Raising a lower bound with dressed operators: 5 electrons in 4 orbitals of H₂N···Cl···N=CH₂ with Cl 2.14 Å from N2 and 2.14 Å from N5

The reacting complex H₂N···Cl···N=CH₂, with Cl 2.14 Å from N2 and 2.14 Å from N5, in a straight line. We keep 5 electrons in 4 localized ROHF/6-31G orbitals of the doublet, and freeze the other 36. Filled in the mean field: 1 = σ(Cl–N2), 2 = sp(N2). Half filled: 3 = p(N5). Empty: 4 = σ*(Cl–N2).

Let a_p and b_p remove an up and a down electron from orbital p, and E_pq = a_p†a_q + b_p†b_q. Then H = Σ h_pq E_pq + ½ Σ (pq|rs) (E_pq E_rs − δ_qr E_ps) is defined by these rounded integrals, with h_pq = h_qp and (pq|rs) = (qp|rs) = (rs|pq). Any others are set to zero. That can drop small repulsion integrals, apart from their mean field, which we add to h. With that and the rounding, this H is only a model of the active space. Energies are in millihartree.
h11 = −1974, h22 = −2236, h33 = −1151, h44 = −1695, h12 = −112, h13 = −117, h14 = 259, h23 = −2, h24 = 62, h34 = 235
(11|11) = 460, (11|22) = 406, (11|33) = 216, (11|44) = 451, (22|22) = 765, (22|33) = 153, (22|44) = 447, (33|33) = 571, (33|44) = 246, (44|44) = 475
(12|12) = 27, (13|13) = 29, (14|14) = 149, (23|23) = 5, (24|24) = 35, (34|34) = 46
(11|12) = 22, (11|13) = 41, (11|14) = −7, (11|23) = 3, (11|24) = −25, (11|34) = −52, (22|12) = 15, (22|13) = 78, (22|14) = −160, (22|23) = −13, (22|24) = −10, (22|34) = −91, (33|13) = −69, (33|14) = 22, (33|23) = 12, (33|24) = −5, (33|34) = 96, (44|12) = 16, (44|13) = 40, (44|14) = −35, (44|24) = −21, (44|34) = −51
(12|13) = 4, (12|14) = −5, (12|23) = 10, (12|24) = −29, (12|34) = −4, (13|14) = −39, (13|23) = −3, (13|24) = −2, (13|34) = −34, (14|23) = 5, (14|34) = 36, (23|24) = −12, (23|34) = 4, (24|34) = 2

E₀ is the lowest energy of this finite-basis H for 5 electrons with total spin 1/2. ⟨H⟩ is linear in the moments γ_pq = ⟨E_pq⟩ and Γ(pq|rs) = ⟨E_pq E_rs⟩ − δ_qr γ_ps, the spin-free one- and two-electron reduced density matrices (RDMs). As H is real, we can take the state to be real, with γ_pq = γ_qp and Γ(pq|rs) = Γ(rs|pq) = Γ(qp|sr). Minimizing ⟨H⟩ over all values of the moments that meet a chosen set of necessary conditions is a semidefinite program, and gives a lower bound (the variational 2-RDM method, or bootstrap).

Our operators are the excitations E_pq, the triplet excitations M_pq = √6 b_p†a_q, the singlet pairs S_pq = b_q a_p + b_p a_q, the triplet pairs T_pq = √6 a_q a_p, the hole pairs S† and T†, and c_p = √2 a_p and c†. The square roots only clear fractions. Averaging a state over all directions of its spin leaves γ and Γ unchanged, so we always do so, for trial states too. Then γ and Γ determine the averages of our operators' products, through ⟨a_p†a_q⟩ = γ_pq/2, ⟨a_p†b_r†b_s a_q⟩ = [2Γ(pq|rs) + Γ(ps|rq)]/6 and ⟨a_p†a_r†a_s a_q⟩ = [Γ(pq|rs) − Γ(ps|rq)]/6, and the same with a and b exchanged.

The N-representability conditions that we impose are:
- Sum rules, two for the number of electrons and one for the total spin: Σ γ_pp = 5, Σ_r Γ(pq|rr) = 4γ_pq and Σ Γ(pq|qp) = −4.
- The square O†O has ⟨O†O⟩ ≥ 0 for every real combination O of the operators in a chosen basis, so that their moment matrix ⟨A†B⟩ is positive semidefinite. It has a block for each type of operator, and the constant 1 counts as type E. Complete blocks give the P (S, T), Q (S†, T†) and G (E, M) conditions.

For a cubic operator O, the three-body terms cancel in the anticommutator {O†, O} = O†O + OO†, which we take as its square. So ⟨{O†, O}⟩ ≥ 0 is one more condition on the same moments (Erdahl). Cubic operators in the basis get blocks of their own, with entries ⟨{A†, B}⟩. The blocks Ec and Ma hold the products E_pq c_r (spin 1/2) and M_pq a_r (spin 3/2), and if complete they give the T2 condition. Sc and Ta hold S_pq c_r (spin 1/2) and T_pq a_r (spin 3/2), and give T1. Not all are independent, as S_pq c_r + S_qr c_p + S_rp c_q = 0.

This H is small enough to diagonalize, so we do that first. To make a trial state, we take the main kets of the exact lowest state, and optimize and round their amplitudes. This trial state, which we don't normalize, gives an upper bound. In its kets, pq creates the singlet pair a_p†b_q† + a_q†b_p†, pp creates a_p†b_p†, and a lone p creates a_p†.
ψ = 500|11 22 3⟩ − 103|22 44 3⟩ + 89|13 22 4⟩ + 41|11 34 2⟩ + 40|14 22 3⟩ + 40|22 33 1⟩ − 34|11 22 4⟩ − 33|11 33 2⟩ − 32|22 33 4⟩ + 28|22 44 1⟩ − 19|11 44 3⟩ − 12|12 44 3⟩ + 11|11 24 3⟩ + 11|14 33 2⟩ − 8|11 33 4⟩ + 8|13 44 2⟩ + 4|24 33 1⟩
Its energy is U ≈ −6118.632, and its correlation energy, counted from its first ket, is 47. The orbitals hold 1.86, 1.98, 1.01 and 0.15 electrons. By the gap we mean U minus the lower bound, and by a gain or loss a rise or fall of the lower bound. We also use E₀ to judge our progress and decide when to stop.

We start with every linear and quadratic operator in the basis. The bound is then −6120.528.

The solver's cost grows with the size of the moment matrix, so here we add dressed operators: fixed combinations of up to 6 terms, each of which takes only one row. To find candidates, we take the matrix that each cubic block would have if it were complete, as 1 − θ times its value at the minimizer plus θ times its value in ψ. We search it for small submatrices with a negative eigenvalue, and round the lowest eigenvectors of the most promising. There are three ways to use each: imposing only its own square, adding it to the basis as one operator, so that it can mix with the others in its block, and adding each of its terms separately. Each way includes the one before. At each step we try each candidate as one operator, and keep the one that gains most. Afterwards we compare the three ways for the winner and a random sample of the others. Choices are made before rounding, and ties or very near ties are broken arbitrarily. Gains, losses and computed bounds follow from the rounded gaps, so a very small gain or loss shows as zero. Moments, matrix entries, weights and other diagnostics are each rounded from unrounded values, so they can disagree in the last digits, or show as zero when small. Numbers are computed in floating point unless they are called proved. Proved bounds are rounded outwards, and the windows between them come from the printed numbers, as do percentages. By the minimizer we mean the optimal moments, taken near their analytic centre if they aren't unique.

The dual solution is a certificate: it writes ⟨H⟩ as the bound plus nonnegative terms, such as weighted squares. A term's slack is its value in ψ, so the slacks add up to the gap and show where the bound, or ψ, falls short. In a tight certificate, an operator's square can therefore have a large weight only if the operator nearly annihilates ψ. A certificate's split into squares isn't unique, so squares that we quote in different places can come from different splits. If a square averages to −v at the minimizer, forcing it up to zero should raise the bound by about kv²/2, where k is its stiffness. A new operator often gains more than that, since it allows other squares too. One extra solve gives the stiffness of every square: 1/k = gᵀ(∇²Φ)⁻¹g, where g is the gradient of that average with respect to the independent moments, and Φ = −μ Σ log det is the interior-point solver's barrier, summed over the blocks and scalar inequalities, at the central path's point with μ = gap/200.

Step 1. The gap is 1.896. We try 12 candidates, and show 5.
Terms with most slack, taking at most one from each block: the square of M14 − 0.21 M23 − 0.21 M41 + 0.16 M11 + … with weight 54 has 0.77; the square of S14† + 0.41 S11† − 0.34 S24† + 0.31 S13† + … with weight 57 has 0.37; the square of E22 + 0.97 E44 + 0.95 E11 − 3.9 + … with weight 206 has 0.26.
The minimizer has Γ(11|34) = −0.187 (−0.170 in ψ; coefficient −104 in ⟨H⟩, counting every term with this moment) and Γ(34|43) = −0.031 (−0.021 in ψ; coefficient 46 in ⟨H⟩). For A = S34c1, B = S33c1 and C = S44c3,
⟨{A†, A}⟩ = 4 − 2γ11 − 2γ33 − 2γ44 + Γ(11|33) + Γ(11|44) + 2Γ(33|44) + 2Γ(34|43) = 0.135
⟨{A†, B}⟩ = −4γ34 + 2Γ(11|34) + 4Γ(33|34) = −0.065, ⟨{B†, B}⟩ = 8 − 4γ11 − 8γ33 + 4Γ(11|33) + 4Γ(33|33) = 0.079
⟨{A†, C}⟩ = 2γ14 + 2Γ(13|34) − 2Γ(14|44) = 0.580, ⟨{B†, C}⟩ = −4Γ(14|34) = 0.066, ⟨{C†, C}⟩ = 8 − 4γ33 − 8γ44 + 4Γ(33|44) + 4Γ(44|44) = 3.75
So O = A + 0.8B − 0.2C has ⟨{O†, O}⟩ = −0.022, against 0.0074 in ψ.
θ | O | ⟨{O†, O}⟩ | in ψ | k | kv²/2 | gain from its square | as one operator | as separate terms
0 | E31c4 − 0.6 E34c1 + 0.3 E31c1 − 0.3 E34c4 − 0.14 E32c1 + 0.07 E22c4 | −0.031 | 0.049 | 250 | 0.12 | 0.136 | 0.136 | 0.241
0 | M43a4 + 0.7 M41a4 + 0.2 M33a4 + 0.1 M13a4 − 0.1 M42a4 | −0.035 | 0.018 | 180 | 0.11 | 0.120 | 0.120 | 0.183
0 | S13c4 − 0.9 S34c1 − 0.2 S11c3 − 0.2 S23c1 + 0.2 S44c3 | −0.092 | 0.015 | 190 | 0.80 | 0.639 | 0.639 | 0.710
0.7 | S13c4 − S34c1 − 0.2 S11c3 − 0.2 S23c1 + 0.2 S44c3 | −0.10 | 0.020 | 140 | 0.70 | 0.552 | 0.552 | 0.710
0 | S34c1 + 0.8 S33c1 − 0.2 S44c3 | −0.022 | 0.0074 | 1200 | 0.29 | 0.295 | 0.295 | 0.367
We keep S13c4 − 0.9 S34c1 − 0.2 S11c3 − 0.2 S23c1 + 0.2 S44c3. To see why S13c4 and S11c3 go together, note that S13c4|13 22 4⟩ = S11c3|11 22 3⟩ and S13c4|14 22 3⟩ = −0.5 S11c3|11 22 3⟩. In ψ, |13 22 4⟩, |14 22 3⟩ and |11 22 3⟩ have amplitudes 89, 40 and 500, so they cancel in S13c4 − 0.14 S11c3. Its square averages to 0.057 in ψ, against 0.15 for S13c4 alone.

Step 2. The gap is 1.257. We try 8 candidates, and show 5.
Slack in each block or other part of the certificate, leaving out any that rounds to zero: E 0.35, M 0.30, S 0.11, S† 0.33, T† 0.02, Sc 0.15.
Terms with most slack: the square of M14 + 0.47 M24 + 0.46 M21 + 0.37 M11 + … with weight 30 has 0.30; the square of S14† + 0.57 S11† − 0.19 S34† + 0.15 S13† + … with weight 61 has 0.25; the square of E22 + 0.95 E44 + 0.93 E11 − 3.88 + … with weight 343 has 0.18.
The minimizer has γ44 = 0.163 (0.148 in ψ). For A = T13a4 and B = T23a4,
⟨{A†, A}⟩ = 6 − 3γ11 − 3γ33 − 3γ44 + Γ(11|33) + Γ(11|44) − Γ(13|31) − Γ(14|41) + Γ(33|44) − Γ(34|43) = 0.0047
⟨{A†, B}⟩ = −3γ12 + Γ(12|33) + Γ(12|44) − Γ(13|32) − Γ(14|42) = 0.0310, ⟨{B†, B}⟩ = 6 − 3γ22 − 3γ33 − 3γ44 + Γ(22|33) + Γ(22|44) − Γ(23|32) − Γ(24|42) + Γ(33|44) − Γ(34|43) = 0.166
So O = A − 0.2B has ⟨{O†, O}⟩ = −0.0011, against 0.0036 in ψ.
θ | O | ⟨{O†, O}⟩ | in ψ | k | kv²/2 | gain from its square | as one operator | as separate terms
0 | M11a3 − 0.6 M11a4 − 0.2 M31a3 + 0.1 M41a3 − 0.03 M41a2 | −0.018 | 0.0076 | 340 | 0.055 | 0.063 | 0.063 | 0.082
0.7 | M11a3 − 0.6 M11a4 − 0.2 M31a3 + 0.11 M41a3 − 0.03 M41a2 + 0.02 M33a4 | −0.020 | 0.0059 | 350 | 0.070 | 0.075 | 0.075 | 0.096
0.7 | S33c1 + 0.9 S34c1 − 0.3 S13c4 + 0.3 S44c1 − 0.23 S44c3 | −0.031 | 0.0017 | 410 | 0.20 | 0.267 | 0.295 | 0.446
0 | T13a4 − 0.2 T23a4 + 0.1 T12a4 + 0.01 T12a3 | −0.0015 | 0.0041 | 5000 | 0.006 | 0.006 | 0.006 | 0.010
0 | T13a4 − 0.2 T23a4 | −0.0011 | 0.0036 | 7200 | 0.004 | 0.005 | 0.005 | 0.006
We keep S33c1 + 0.9 S34c1 − 0.3 S13c4 + 0.3 S44c1 − 0.23 S44c3. Since S44c1 takes an electron from the nearly empty σ*(Cl–N2), and its adjoint puts an electron into the nearly full σ(Cl–N2), both nearly annihilate ψ, and its square averages to only 0.053 there.

Step 3. The gap is 0.962. We try 11 candidates, and show 4.
The minimizer has γ44 = 0.159 (0.148 in ψ) and Γ(11|34) = −0.190 (−0.170 in ψ; coefficient −104 in ⟨H⟩). For A = S44c1, B = S34c1, C = S44c3 and D = S23c1,
⟨{A†, A}⟩ = 8 − 4γ11 − 8γ44 + 4Γ(11|44) + 4Γ(44|44) = 0.0518
⟨{A†, B}⟩ = −4γ34 + 2Γ(11|34) + 4Γ(34|44) = 0.0069, ⟨{B†, B}⟩ = 4 − 2γ11 − 2γ33 − 2γ44 + Γ(11|33) + Γ(11|44) + 2Γ(33|44) + 2Γ(34|43) = 0.180
⟨{A†, C}⟩ = −4γ13 + 4Γ(13|44) = 0.283, ⟨{B†, C}⟩ = 2γ14 + 2Γ(13|34) − 2Γ(14|44) = 0.628, ⟨{C†, C}⟩ = 8 − 4γ33 − 8γ44 + 4Γ(33|44) + 4Γ(44|44) = 3.68
⟨{A†, D}⟩ = 4Γ(24|34) = −0.024, ⟨{B†, D}⟩ = −2γ24 + Γ(11|24) + 2Γ(23|34) + 2Γ(24|33) = −0.265, ⟨{C†, D}⟩ = −2Γ(14|24) = −0.12, ⟨{D†, D}⟩ = 4 − 2γ11 − 2γ22 − 2γ33 + Γ(11|22) + Γ(11|33) + 2Γ(22|33) + 2Γ(23|32) = 1.84
So O = A + 0.9B − 0.2C + 0.13D has ⟨{O†, O}⟩ = −0.013, against 0.014 in ψ.
θ | O | ⟨{O†, O}⟩ | in ψ | k | kv²/2 | gain from its square | as one operator | as separate terms
0 | M11a3 − 0.6 M11a4 − 0.2 M31a3 + 0.1 M41a3 | −0.021 | 0.010 | 520 | 0.11 | 0.123 | 0.123 | 0.141
0.7 | M11a3 − 0.6 M11a4 − 0.2 M31a3 + 0.1 M41a3 − 0.03 M41a2 + 0.02 M33a4 | −0.027 | 0.0064 | 510 | 0.19 | 0.195 | 0.195 | 0.225
0.7 | S34c1 + 0.5 S44c1 + 0.4 S33c4 + 0.15 S23c1 − 0.13 S44c3 + 0.1 S11c3 | −0.019 | 0.0019 | 420 | 0.076 | 0.066 | 0.088 | 0.234
0 | S44c1 + 0.9 S34c1 − 0.2 S44c3 + 0.13 S23c1 | −0.013 | 0.014 | 290 | 0.025 | 0.026 | 0.065 | 0.162
We keep M11a3 − 0.6 M11a4 − 0.2 M31a3 + 0.1 M41a3 − 0.03 M41a2 + 0.02 M33a4. Note that M11a3|14 22 3⟩ = −M41a3|11 22 3⟩. These kets have amplitudes 40 and 500 in ψ, so they cancel in M11a3 + 0.08 M41a3. Its square averages to 0.042 in ψ, against 0.064 for M11a3 alone.

Step 4. The gap is 0.767. We try 8 candidates, and show 5.
The minimizer has Γ(13|34) = 0.339 (0.305 in ψ; coefficient −68 in ⟨H⟩) and γ44 = 0.161 (0.148 in ψ). For A = S13c4, B = S11c3, C = S44c3 and D = S23c1,
⟨{A†, A}⟩ = 4 − 2γ11 − 2γ33 − 2γ44 + 2Γ(11|33) + Γ(11|44) + 2Γ(13|31) + Γ(33|44) = 0.1725
⟨{A†, B}⟩ = 2γ14 − 2Γ(11|14) + 2Γ(13|34) = 0.673, ⟨{B†, B}⟩ = 8 − 8γ11 − 4γ33 + 4Γ(11|11) + 4Γ(11|33) = 3.74
⟨{A†, C}⟩ = 2γ14 − 2Γ(13|34) − 2Γ(14|33) − 2Γ(14|44) = −0.657, ⟨{B†, C}⟩ = 4Γ(14|14) = −1.46, ⟨{C†, C}⟩ = 8 − 4γ33 − 8γ44 + 4Γ(33|44) + 4Γ(44|44) = 3.66
⟨{A†, D}⟩ = γ24 + Γ(12|41) − Γ(23|34) − Γ(24|33) = 0.133, ⟨{B†, D}⟩ = 2γ12 − 2Γ(11|12) − 2Γ(12|33) − 2Γ(13|32) = 0.00, ⟨{C†, D}⟩ = −2Γ(14|24) = −0.13, ⟨{D†, D}⟩ = 4 − 2γ11 − 2γ22 − 2γ33 + Γ(11|22) + Γ(11|33) + 2Γ(22|33) + 2Γ(23|32) = 1.84
So O = A − 0.13B + 0.12C − 0.06D has ⟨{O†, O}⟩ = −0.0062, against 0.0077 in ψ.
θ | O | ⟨{O†, O}⟩ | in ψ | k | kv²/2 | gain from its square | as one operator | as separate terms
0 | M43a4 + 0.4 M41a4 + 0.15 M33a4 + 0.1 M13a4 − 0.05 M41a3 | −0.0066 | 0.0084 | 360 | 0.008 | 0.012 | 0.017 | 0.063
0 | S13c4 − 0.3 S14c3 − 0.3 S23c4 + 0.14 S44c3 − 0.13 S11c3 + 0.1 S12c3 | −0.012 | 0.0060 | 430 | 0.031 | 0.033 | 0.077 | 0.140
0 | S13c4 − 0.3 S23c4 + 0.14 S44c3 − 0.12 S11c3 + 0.1 S12c3 | −0.0094 | 0.0052 | 980 | 0.043 | 0.043 | 0.089 | 0.132
0 | S13c4 + 0.2 S24c3 − 0.13 S11c3 + 0.12 S44c3 − 0.1 S23c1 | −0.0088 | 0.0059 | 1300 | 0.050 | 0.053 | 0.109 | 0.131
0 | S13c4 − 0.13 S11c3 + 0.12 S44c3 − 0.06 S23c1 | −0.0062 | 0.0077 | 1200 | 0.023 | 0.022 | 0.104 | 0.127
We keep S13c4 + 0.2 S24c3 − 0.13 S11c3 + 0.12 S44c3 − 0.1 S23c1.

Step 5. The gap is 0.658. We try 8 candidates, and show 6.
Terms with most slack: the square of E14 − 0.32 E24 + 0.29 E23 − 0.54 + … with weight 87 has 0.14; the square of M11a3 − 0.6 M11a4 − 0.2 M31a3 + 0.1 M41a3 + … with weight 17 has 0.11.
The minimizer has Γ(11|34) = −0.21 (−0.17 in ψ; coefficient −104 in ⟨H⟩) and Γ(33|34) = −0.050 (−0.040 in ψ; coefficient 192 in ⟨H⟩). For A = S34c1, B = S33c1, C = S44c1 and D = S44c3,
⟨{A†, A}⟩ = 4 − 2γ11 − 2γ33 − 2γ44 + Γ(11|33) + Γ(11|44) + 2Γ(33|44) + 2Γ(34|43) = 0.2013
⟨{A†, B}⟩ = −4γ34 + 2Γ(11|34) + 4Γ(33|34) = −0.07615, ⟨{B†, B}⟩ = 8 − 4γ11 − 8γ33 + 4Γ(11|33) + 4Γ(33|33) = 0.0961
⟨{A†, C}⟩ = −4γ34 + 2Γ(11|34) + 4Γ(34|44) = 0.0238, ⟨{B†, C}⟩ = 4Γ(34|34) = 0.0316, ⟨{C†, C}⟩ = 8 − 4γ11 − 8γ44 + 4Γ(11|44) + 4Γ(44|44) = 0.068
⟨{A†, D}⟩ = 2γ14 + 2Γ(13|34) − 2Γ(14|44) = 0.6500, ⟨{B†, D}⟩ = −4Γ(14|34) = 0.0746, ⟨{C†, D}⟩ = −4γ13 + 4Γ(13|44) = 0.320, ⟨{D†, D}⟩ = 8 − 4γ33 − 8γ44 + 4Γ(33|44) + 4Γ(44|44) = 3.638
So O = A + 0.9B + 0.3C − 0.22D has ⟨{O†, O}⟩ = −0.0022, against 0.0021 in ψ.
θ | O | ⟨{O†, O}⟩ | in ψ | k | kv²/2 | gain from its square | as one operator | as separate terms
0 | M11a3 − 0.6 M11a4 − 0.23 M31a3 + 0.12 M41a3 + 0.03 M33a4 − 0.03 M41a2 | −0.0046 | 0.010 | 1100 | 0.012 | 0.008 | 0.019 | 0.020
0 | S34c1 + 0.5 S33c4 + 0.4 S44c1 + 0.2 S23c1 + 0.13 S11c3 − 0.13 S44c3 | −0.0088 | 0.010 | 180 | 0.007 | 0.005 | 0.026 | 0.101
0.7 | S33c1 + 0.92 S34c1 + 0.4 S33c4 + 0.4 S44c1 − 0.19 S44c3 + 0.01 S22c1 | −0.0055 | 0.0010 | 2100 | 0.032 | 0.024 | 0.058 | 0.080
0.7 | S33c1 + 0.9 S34c1 + 0.33 S33c4 + 0.3 S44c1 − 0.18 S44c3 | −0.0035 | 0.00067 | 3400 | 0.021 | 0.016 | 0.051 | 0.078
0 | S33c1 + S34c1 + 0.4 S33c4 + 0.4 S44c1 − 0.2 S44c3 | −0.0051 | 0.0020 | 1700 | 0.022 | 0.017 | 0.057 | 0.078
0 | S34c1 + 0.9 S33c1 + 0.3 S44c1 − 0.22 S44c3 | −0.0022 | 0.0021 | 1300 | 0.003 | 0.002 | 0.012 | 0.013
We keep S33c1 + 0.92 S34c1 + 0.4 S33c4 + 0.4 S44c1 − 0.19 S44c3 + 0.01 S22c1.

Step 6. The gap is 0.600. We try 8 candidates, and show 4.
θ | O | ⟨{O†, O}⟩ | in ψ | k | kv²/2 | gain from its square | as one operator | as separate terms
0 | M43a4 + 0.58 M41a4 + 0.17 M33a4 + 0.14 M13a4 − 0.02 M31a3 | −0.00050 | 0.010 | 570 | <0.001 | 0.000 | 0.017 | 0.025
0 | S33c2 + 0.7 S34c2 + 0.2 S13c4 + 0.1 S44c2 + 0.08 S44c3 + 0.03 S22c3 | −0.0040 | 0.0021 | 2300 | 0.018 | 0.021 | 0.054 | 0.084
0 | S33c2 − 0.9 S34c1 − 0.8 S33c1 + 0.7 S34c2 + 0.2 S44c3 | −0.0037 | 0.0063 | 320 | 0.002 | 0.002 | 0.017 | 0.045
0 | S33c4 − 0.86 S13c4 + 0.18 S11c3 + 0.12 S23c1 − 0.1 S33c2 | −0.00063 | 0.0060 | 970 | <0.001 | 0.000 | 0.027 | 0.041
We keep S33c2 + 0.7 S34c2 + 0.2 S13c4 + 0.1 S44c2 + 0.08 S44c3 + 0.03 S22c3.

Step 7. The gap is 0.546. We try 5 candidates.
θ | O | ⟨{O†, O}⟩ | in ψ | k | kv²/2 | gain from its square | as one operator | as separate terms
0 | M43a4 + 0.46 M41a4 + 0.14 M33a4 + 0.11 M13a4 − 0.04 M41a3 − 0.02 M23a4 | −0.0015 | 0.0059 | 990 | 0.001 | 0.001 | 0.016 | 0.028
0 | S44c1 − 0.7 S13c4 − 0.24 S11c4 − 0.18 S44c3 + 0.04 S22c1 + 0.03 S11c2 | −0.0014 | 0.0087 | 260 | <0.001 | 0.000 | 0.003 | 0.018
0.7 | S44c1 + 0.2 S24c1 − 0.096 S44c3 − 0.074 S11c3 + 0.043 S22c1 + 0.035 S11c2 | −0.0019 | 0.00070 | 960 | 0.002 | 0.002 | 0.015 | 0.053
0 | S13c4 − 0.6 S33c1 − 0.5 S33c4 + 0.11 S44c3 − 0.1 S11c3 | −0.0017 | 0.0046 | 1300 | 0.002 | 0.002 | 0.025 | 0.035
0 | S33c2 + 0.67 S34c2 − 0.5 S33c4 + 0.2 S34c1 + 0.12 S44c2 | −0.00046 | 0.0019 | 4800 | 0.001 | 0.000 | 0.006 | 0.022
We keep S13c4 − 0.6 S33c1 − 0.5 S33c4 + 0.11 S44c3 − 0.1 S11c3.

Step 8. The gap is 0.521. We try 2 candidates.
Slack by part: E 0.16, M 0.07, S 0.02, S† 0.11, T† 0.01, Ma 0.09, Sc 0.06.
θ | O | ⟨{O†, O}⟩ | in ψ | k | kv²/2 | gain from its square | as one operator | as separate terms
0 | M43a4 + 0.44 M41a4 + 0.14 M33a4 + 0.12 M13a4 − 0.04 M41a3 − 0.03 M23a4 | −0.0014 | 0.0055 | 1300 | 0.001 | 0.002 | 0.014 | 0.043
0 | S34c1 + 0.78 S33c1 − 0.36 S33c4 − 0.2 S44c3 − 0.15 S24c1 | −0.00037 | 0.0028 | 1000 | <0.001 | 0.000 | 0.004 | 0.017
We keep M43a4 + 0.44 M41a4 + 0.14 M33a4 + 0.12 M13a4 − 0.04 M41a3 − 0.03 M23a4.

Step 9. The gap is 0.507. We try 2 candidates.
θ | O | ⟨{O†, O}⟩ | in ψ | k | kv²/2 | gain from its square | as one operator | as separate terms
0 | M11a3 − 0.6 M11a4 − 0.21 M31a3 + 0.12 M41a3 − 0.03 M41a2 + 0.02 M33a4 | −0.0015 | 0.0066 | 7100 | 0.008 | 0.006 | 0.020 | 0.022
0 | S34c1 + 0.6 S33c1 − 0.5 S24c1 − 0.4 S11c4 + 0.3 S44c1 − 0.22 S44c3 | −0.0038 | 0.0045 | 960 | 0.007 | 0.007 | 0.019 | 0.042
We keep M11a3 − 0.6 M11a4 − 0.21 M31a3 + 0.12 M41a3 − 0.03 M41a2 + 0.02 M33a4. Note that M11a4|13 22 4⟩ = −M31a3|11 22 3⟩. These kets have amplitudes 89 and 500 in ψ, so they cancel in M11a4 + 0.18 M31a3. Its square averages to 0.083 in ψ, against 0.20 for M11a4 alone.

Step 10. The gap is 0.487. We try 2 candidates.
θ | O | ⟨{O†, O}⟩ | in ψ | k | kv²/2 | gain from its square | as one operator | as separate terms
0 | S34c1 + 0.6 S33c1 − 0.5 S24c1 − 0.4 S11c4 + 0.3 S44c1 − 0.2 S44c3 | −0.0026 | 0.0044 | 1000 | 0.003 | 0.003 | 0.016 | 0.037
0 | S34c1 + 0.8 S33c1 − 0.4 S24c1 − 0.28 S11c4 − 0.19 S44c3 | −0.00041 | 0.0041 | 1000 | <0.001 | 0.000 | 0.008 | 0.029
We keep S34c1 + 0.6 S33c1 − 0.5 S24c1 − 0.4 S11c4 + 0.3 S44c1 − 0.2 S44c3. Since S11c4 takes an electron from the nearly empty σ*(Cl–N2), and its adjoint puts an electron into the nearly full σ(Cl–N2), both nearly annihilate ψ, and its square averages to only 0.080 there.

Step 11. The gap is 0.471. We try 1 candidate.
Terms with most slack: the square of E22 + 0.9 E44 + 0.89 E11 − 3.79 + … with weight 159 has 0.09; the square of M11a3 − 0.6 M11a4 + 0.52 M43a4 + 0.23 M41a4 + … with weight 15 has 0.08; the square of M24 + 0.83 M14 + 0.54 M21 − 0.44 M23 + … with weight 20 has 0.07.
θ | O | ⟨{O†, O}⟩ | in ψ | k | kv²/2 | gain from its square | as one operator | as separate terms
0 | S33c2 + 0.66 S34c2 − 0.5 S33c4 + 0.2 S34c1 + 0.1 S44c2 | −0.00060 | 0.0019 | 5600 | 0.001 | 0.001 | 0.006 | 0.014
We keep S33c2 + 0.66 S34c2 − 0.5 S33c4 + 0.2 S34c1 + 0.1 S44c2.

Step 12. The gap is 0.465. We try 1 candidate.
θ | O | ⟨{O†, O}⟩ | in ψ | k | kv²/2 | gain from its square | as one operator | as separate terms
0 | S44c1 − 0.3 S11c4 − 0.12 S44c3 − 0.1 S11c3 + 0.04 S22c1 + 0.03 S11c2 | −0.0015 | 0.0017 | 2000 | 0.002 | 0.002 | 0.019 | 0.053
We keep S44c1 − 0.3 S11c4 − 0.12 S44c3 − 0.1 S11c3 + 0.04 S22c1 + 0.03 S11c2.

Step 13. The gap is 0.446. We try 2 candidates.
θ | O | ⟨{O†, O}⟩ | in ψ | k | kv²/2 | gain from its square | as one operator | as separate terms
0 | M11a3 − 0.64 M11a4 − 0.2 M31a3 + 0.12 M41a3 − 0.1 M12a3 − 0.03 M41a2 | −0.00041 | 0.0066 | 12000 | 0.001 | 0.001 | 0.011 | 0.025
0 | S34c1 + S44c2 + 0.6 S14c2 + 0.2 S11c2 − 0.16 S12c3 + 0.13 S11c3 | −0.0014 | 0.0078 | 890 | 0.001 | 0.001 | 0.039 | 0.097
We keep S34c1 + S44c2 + 0.6 S14c2 + 0.2 S11c2 − 0.16 S12c3 + 0.13 S11c3. Note that S34c1|13 22 4⟩ = −0.5 S11c3|11 22 3⟩ and S34c1|14 22 3⟩ = −0.5 S11c3|11 22 3⟩. In ψ, |13 22 4⟩, |14 22 3⟩ and |11 22 3⟩ have amplitudes 89, 40 and 500, so they cancel in S34c1 + 0.13 S11c3. Its square averages to 0.079 in ψ, against 0.16 for S34c1 alone.

With 13 dressed operators, the bound is −6119.039 and the gap is 0.407. We stop here to keep the program small. The operators' squares alone would leave a gap of 0.664, and their separate terms (29 operators) would leave 0.301.
For comparison, a greedy search with up to 13 plain operators picks these, with the gap after each: S11c3, S13c4, S23c1, S34c1 and S44c3 → 1.186; S33c1 → 1.002; S44c1 → 0.799; S33c4 → 0.728; S24c3 → 0.683; S33c2 and S34c2 → 0.612; S22c3 → 0.560; S44c2 → 0.534.

Completing every cubic block would leave a gap of 0.059.

The sum-of-squares certificate for the conditions that we chose, rounded to rational numbers and verified in exact arithmetic, proves E₀ ≥ −6119.040. These are some of its main squares:
weight | operator | slack
188 | E22 + 0.91 E44 + 0.9 E11 − 3.81 + … | 0.071
95 | S11† + 0.34 S14† + 0.22 S12† + 0.19 S44† + … | 0.018
76 | E14 − 0.59 E24 + 0.23 E41 − 0.34 + … | 0.051
59 | S14† + 0.87 S24† − 0.48 S13† + 0.13 S34† + … | 0.011
43 | S33† − 0.57 S13† − 0.37 S23† + 0.11 S24† + … | 0.022
26 | M24 + 0.75 M14 + 0.45 M21 + 0.27 M11 + … | 0.050
The sum E11 + E44 counts the electrons in σ(Cl–N2) and σ*(Cl–N2) together, and that number fluctuates much less than its parts: its variance is 0.033 in ψ, against 0.21 for E44 alone.

With the trial state, we have proved −6119.040 ≤ E₀ ≤ −6118.632, a window of 0.408, or 0.87% of ψ's correlation energy. Our earlier diagonalization gave E₀ ≈ −6118.669, so the lower bound is off by 0.371 and the upper by 0.037.